The ground-state spin of Fe₈ as a sulfide-bridged singly bridged double cubane

Sites 1, 2, 3, 6, 7, 8 are Fe²⁺ (s = 2); sites 4, 5 are Fe³⁺ (s = 5/2). H = Σ J Sᵢ·Sⱼ over 13 bonds (model values, cm⁻¹):
J = 250 on 1–4, 2–4, 3–4, 5–6, 5–7, 5–8
J = 200 on 4–5
J = 150 on 1–2, 1–3, 2–3, 6–7, 6–8, 7–8
Without diagonalizing, which total spin from 0 to 17 has the least energy E(S)? M is the total Sᶻ.

Bounds are rounded outwards (lower ones down, upper ones up). Differences and the percentage come from the printed bounds.

Lieb–Mattis fails on the loop 1–2–3–1, with its 3 antiferromagnetic bonds. A best collinear state turns 4, 6, 7, 8 down and frustrates 1–2, 1–3, 2–3, 6–7, 6–8, 7–8, for an energy −12350 + 2×3600 = −5150 and |M| = 0.

S(A) sums the spins on the sites A, and a ⊗ b → c gives the sizes of two spins and of their sum. In a coupled state Sᵢ acts as gᵢS(A) (projection theorem), with g = 1 at first. Joining A to B adds the energy K times the product S(A)·S(B), where K = Σ J gᵢgⱼ over the bonds between them:
  Align S(2,5) to 9/2: g = 4/9 for s = 2 and 5/9 for s = 5/2.
  Align S(6,8) to 4: g = 1/2, inner bonds 150×4 = 600.
  S₁ with S₃, 2 ⊗ 2 → 2: product (6 − 6 − 6)/2 = −3, K = 150, energy −450; g scales by 1/2 and 1/2.
  S(6,8) with S₇, 4 ⊗ 2 → 4: product (20 − 20 − 6)/2 = −3, K = 2×150×(1/2) = 150, energy −450; g scales by (20 − 3)/20 = 17/20 and 3/20.
  S(1,3) with S(2,5), 2 ⊗ 9/2 → 13/2: product (48.75 − 6 − 24.75)/2 = 9, K = 2×150×(4/9)×(1/2) = 200/3, energy 600; g scales by (6 + 9)/48.75 = 4/13 and 9/13.
  S(1,2,3,5) with S(6,7,8), 13/2 ⊗ 4 → 5/2: product (8.75 − 48.75 − 20)/2 = −30, K = 2×250×(5/13)×(17/40) + 250×(3/20)×(5/13) = 1250/13, energy −37500/13; g scales by (48.75 − 30)/8.75 = 15/7 and −8/7.
  S(1,2,3,5,6,7,8) with S₄, 5/2 ⊗ 5/2 → 0: product (0 − 8.75 − 8.75)/2 = −8.75, K = 2×250×(30/91) + 250×(60/91) + 200×(75/91) = 45000/91, energy −56250/13.
So min E ≤ 2×600 − 2×450 − 37500/13 − 56250/13 = −89850/13, with S = 0. A matrix-product state certifies E(0) ≤ −7021.3. Any sector with a lower bound above that is out.

Split H − 525M into solvable pieces, whose minima add up to a lower bound. M′ is a piece's own M:
  100 S₄·S(1,2,3,5) is least at 5/2 ⊗ 17/2 → 6: 100×(−23.75) = −2375; likewise S₅·S(4,6,7,8)
  75 S(1,2,3,4)² − 525M′ is least at spin 5/2: 75×8.75 − 525×(5/2) = −656.25; likewise S(5,6,7,8)²
Bonds in several pieces get their full J: 150 + 100 = 250 on 1–4; 2×100 = 200 on 4–5 (and bonds equivalent by symmetry). The pieces' fields total 525 on every site. Subtract the squares' s(s+1) terms, 4012.5. The sum is −2×2375 − 2×656.25 − 4012.5 = −10075, so at M = S, E(S) ≥ −10075 + 525S. That reaches −7021.3 at S ≈ 5.82, and excludes S ≥ 6.

A moment bound minimizes ⟨H⟩ requiring only ⟨O†O⟩ ≥ 0 for spin polynomials O of a given degree (at degree 3, scalars and vectors on connected sites), and that S² acts as S(S+1) in the moments used. Optimality adds two facts about a sector's lowest state: ⟨[H, Sᵢ·Sⱼ×Sₖ]⟩ = 0, and ⟨[O, [H, O]]⟩ ≥ 0 for O = Σ c Sᵢ·Sⱼ. Certified bounds on E(S) (costs are for S = 0), with a dash where one wasn't run:
S | multiplets | degree 1 (5 moments, <0.1 s) ≥ | degree 2 (37, <0.1 s) ≥ | + optimality (37, <0.1 s) ≥ | + degree 3 (111, 0.3 s) ≥ | trial ≤
0 | 1325 | −8095.9 | −7029.5 | −7029.5 | −7026.8 | −7021.3
1 | 3785 | −8031.6 | −6968.9 | −6968.6 | −6962.9 | −6960.6
2 | 5720 | −7903.0 | −6847.7 | – | – | –
3 | 6910 | −7710.2 | −6665.9 | – | – | –
4 | 7285 | −7453.0 | −6423.4 | – | – | –
5 | 6925 | −7131.6 | −6117.9 | – | – | –
The spins not listed are already excluded.

Degree 1 removes none; degree 2 removes S = 1 to 5. E(0) is enclosed to 5.5 cm⁻¹ (0.078% of 7021.3). So the ground state has S = 0, as the collinear state suggests. The lowest level of another spin lies between −6962.9 + 7021.3 = 58.4 and −6960.6 + 7026.8 = 66.2 cm⁻¹ higher.

Uncertified, symmetrized ⟨Sᵢ·Sⱼ⟩ at S = 0 in the last relaxation (trial state in brackets), for one bond of each symmetry class: 0.06 (0.33) on 1–2, −3.88 (−4.04) on 1–4, −6.32 (−6.30) on 4–5.